Error bounds on the electric field gradient at N1 in [NH₂CHCHCHCHCHCHNH₂]⁺

C₆H₁₀N₂⁺ is the planar all-trans zigzag NH₂–CH–CH–CH–CH–CH–CH–NH₂, numbered 1 to 8 in that order. Its chain bonds lie in the yz plane at ±30° to +y, with the even atoms towards +z, and all its angles are 120°. Its bonds, and their symmetric copies, are N1–C2 = 1.34, C2–C3 = 1.40, C3–C4 = 1.41, C4–C5 = 1.40, N–H = 1.01 and C–H = 1.09 Å. Ĥ is the Coulomb Hamiltonian of 9 π electrons (50 more are frozen) in 8 orbitals: π₁² π₂² π₃² π₄² π₅¹ of Hartree–Fock (ROHF) in cc-pVDZ, and the 3 virtual π combinations closest to the STO-3G space. Its rounded integrals define a finite-basis problem, not the continuum one. Energies are in mEh, with totals counted from E(ROHF) = −341.712 Eh. The spin-averaged Fock levels are π₁ −671 (24% each on N1 and N8), π₂ −664 (30% each on N1 and N8), π₃ −574 (23% each on C4 and C5), π₄ −474 (28% each on C3 and C6), π₅ −255 (20% each on C4 and C5), π₆ 43 (25% each on C2 and C7), π₇ 169 (24% each on C2 and C7) and π₈ 259 (25% each on C4 and C5). Percentages are uncertified weights of orbitals on atoms and, below, of vectors in excitations i → a of the ROHF determinant (only the largest are listed).

ψ is the lowest of 1176 ²Au states (in C₂h), and A is the electric field gradient at N1, Σq(3x² − r²)/r⁵ over all other charges q, about that nucleus, averaged over its C₂h images (in a.u.). Operators are projected on these states. Atomic orbitals are the valence STO-3G functions, projected on the active orbitals and Löwdin-orthogonalized. Enclose ⟨A⟩ in ψ from the means E, a and standard deviations σ, Δ of Ĥ, A in trial states φ: configuration interaction truncated by excitation rank. A sharp floor under the second level may be used. Bounds are rounded outwards. Widths are taken from the printed bounds; other table entries, intermediate steps and diagnostics use unrounded values.

As an exception, ratios quoted in the text come from the printed numbers. Bounds on sin θ are rounded up, and the worst-case cos θ down.

The one-electron matrix of A has the rounded eigenvalues −1.125, −1.085, 0.002 (×2), 0.004 (×2), 0.01 (×2), and the nuclei and frozen electrons add 2.437. Filling the unrounded ones from either end with 5 up spins and 4 down spins gives A₋ = −1.98 ≤ A ≤ A₊ = 2.5. Shell by shell, ROHF gives 2.4368 (nuclei and frozen electrons) − 2×0.4701 (π₁) − 2×0.5737 (π₂) − 2×0.2832 (π₃) − 2×0.2533 (π₄) − 0.1436 (π₅) ≈ −0.867. The determinant's Δ² = 2×0.383² (π₂ → π₆) + 2×0.294² (π₁ → π₇) + 2×0.252² (π₄ → π₆) + 2×0.227² (π₃ → π₇) + 0.267² (π₁ → π₅) + 2×0.159² (π₂ → π₈) + … ≈ 0.953², and its σ² = 212² is 8.1% π₁ π₂ → π₆ π₇, 5.5% π₃ π₄ → π₇ π₈ and 5.1% π₄ π₅ → π₆ π₇. The second ²Au level (75% π₃ → π₅), rounded down, is β = 119. A verified Cholesky factorization of Ĥ − β plus a rank-one term proves that only ψ lies below it (this step needs the whole matrix, and is not timed below).

Write ψ = φ cos θ + χ sin θ, with χ ⊥ φ. Any admixture of levels above β adds to the spread of φ's energy, so (Temple, Eckart) tan θ ≤ σ/(β − E), which for CISD is 62.82/(119 + 50.4): at worst, sin θ = 0.3478 and cos θ = 0.9375. If B ⪰ 0 has mean b in φ, Cauchy–Schwarz gives ⟨B⟩ ≥ ⟨ψ|B|φ⟩²/b ≥ (b cos θ − Δ sin θ)²/b for a positive bracket (Weinhold). Here a = −0.808 and Δ = 0.8952. For B = A + 1.98 the bracket is 1.172×0.9375 − 0.8952×0.3478 = 0.787, so ⟨A⟩ ≥ −1.98 + 0.787²/1.172 ≈ −1.46. For B = 2.5 − A the bracket is 3.308×0.9375 − 0.8952×0.3478 = 2.790, so ⟨A⟩ ≤ 2.5 − 2.790²/3.308 ≈ 0.15.

The same steps for each trial state, with the milliseconds taken to find it, give:
φ | dimension | ms | E | σ | a | Δ | sin θ ≤ | lower | upper
ROHF | 1 | <0.1 | 0.0 | 212 | −0.867 | 0.953 | 0.872 | A₋ | 2.31
CIS | 16 | 0.2 | −6.7 | 197 | −0.870 | 0.945 | 0.843 | A₋ | 2.20
CISD | 140 | 1 | −50.4 | 62.8 | −0.808 | 0.895 | 0.348 | −1.46 | 0.15
CISDT | 492 | 14 | −51.9 | 48.4 | −0.801 | 0.890 | 0.273 | −1.31 | −0.10
CISDTQ | 919 | 76 | −53.2 | 9.37 | −0.797 | 0.887 | 0.0544 | −0.90 | −0.69
CISDTQ5 | 1132 | 150 | −53.2 | 4.66 | −0.797 | 0.886 | 0.0271 | −0.846 | −0.746
CISDTQ56 | 1174 | 200 | −53.2 | 0.242 | −0.7970 | 0.886 | 0.00141 | −0.7996 | −0.7945

The ROHF value, −0.86725, is first excluded by CISDTQ5, and CISDTQ56 proves that correlation in this space raises ⟨A⟩ by 0.0676 to 0.0728 a.u. ⟨A⟩ is negative, as CISDT is the first to prove. The width at CISDTQ56 is 7.3% of 0.0703, the distance from ROHF's −0.8673 to the uncertified true −0.7970.

Diagonalization (uncertified) gives E₀ = −53.21 and ⟨A⟩ = −0.79704, and locates the slack. For some of the trial states, the table compares the bound on sin θ that an exact E₀ would allow with the true value, and then shows what the error χ is made of and how much it changes ⟨A⟩:
φ | E − E₀ | Eckart's √((E − E₀)/(β − E₀)) | true sin θ | χ | unsigned cosine of χ and (A − a)φ | linear term, sin 2θ ⟨χ, Aφ⟩ | ⟨A⟩ − a
CISD | 2.9 | 0.13 | 0.052 | 53% triples | 0.12 | 0.011 | 0.011
CISDT | 1.4 | 0.089 | 0.030 | 88% quadruples | 0.077 | 0.0041 | 0.0042
CISDTQ | 0.038 | 0.015 | 0.0041 | 79% 5-fold excitations | 0.026 | 0.00019 | 0.00019
CISDTQ5 | 0.0077 | 0.0067 | 0.0017 | 97% 6-fold excitations | 0.013 | 3.8×10⁻⁵ | 3.9×10⁻⁵
CISDTQ56 | 1.8×10⁻⁵ | 0.00033 | 7.5×10⁻⁵ | 98% 7-fold excitations | 0.0040 | −5.3×10⁻⁷ | −5.2×10⁻⁷

At CISDT, the bound on sin θ is 9.1 times the truth: it allows for an error only 172 above E₀, while the root-mean-square excitation is 1620. For CISDT, (A − a)φ is 94% singles and χ mainly quadruples, and taking the two as parallel overstates the linear term 13-fold.

With CISDTQ56's sin θ ≤ 0.00141, other observables are bounded too:
observable | range | ROHF | a | Δ | lower | upper
kinetic energy, ½Σp² over the 9 active electrons (in Eh) | [10.39, 18.21] | 11.0589 | 11.1341 | 0.715 | 11.1320 | 11.1362
spin population of N1, n↑ − n↓ on that atom for the largest S_z, averaged over its C₂h images | [−1, 1] | 0.0676 | 0.1051 | 0.280 | 0.1042 | 0.1059

Varying C3–C4, with new orbitals, CISDTQ56 gives:
C3–C4 | β − E | σ | sin θ ≤ | range | a | Δ | lower | upper
1.20 Å | 220 | 0.240 | 0.00109 | [−1.95, 2.51] | −0.7702 | 0.876 | −0.7722 | −0.7683
1.41 Å | 172 | 0.242 | 0.00141 | [−1.98, 2.5] | −0.7970 | 0.886 | −0.7996 | −0.7945
1.60 Å | 134 | 0.248 | 0.00186 | [−1.99, 2.49] | −0.8158 | 0.884 | −0.8192 | −0.8125
1.70 Å | 117 | 0.250 | 0.00215 | [−1.99, 2.49] | −0.8231 | 0.881 | −0.8269 | −0.8193

So ⟨A⟩ falls at each step from 1.20 Å to 1.70 Å.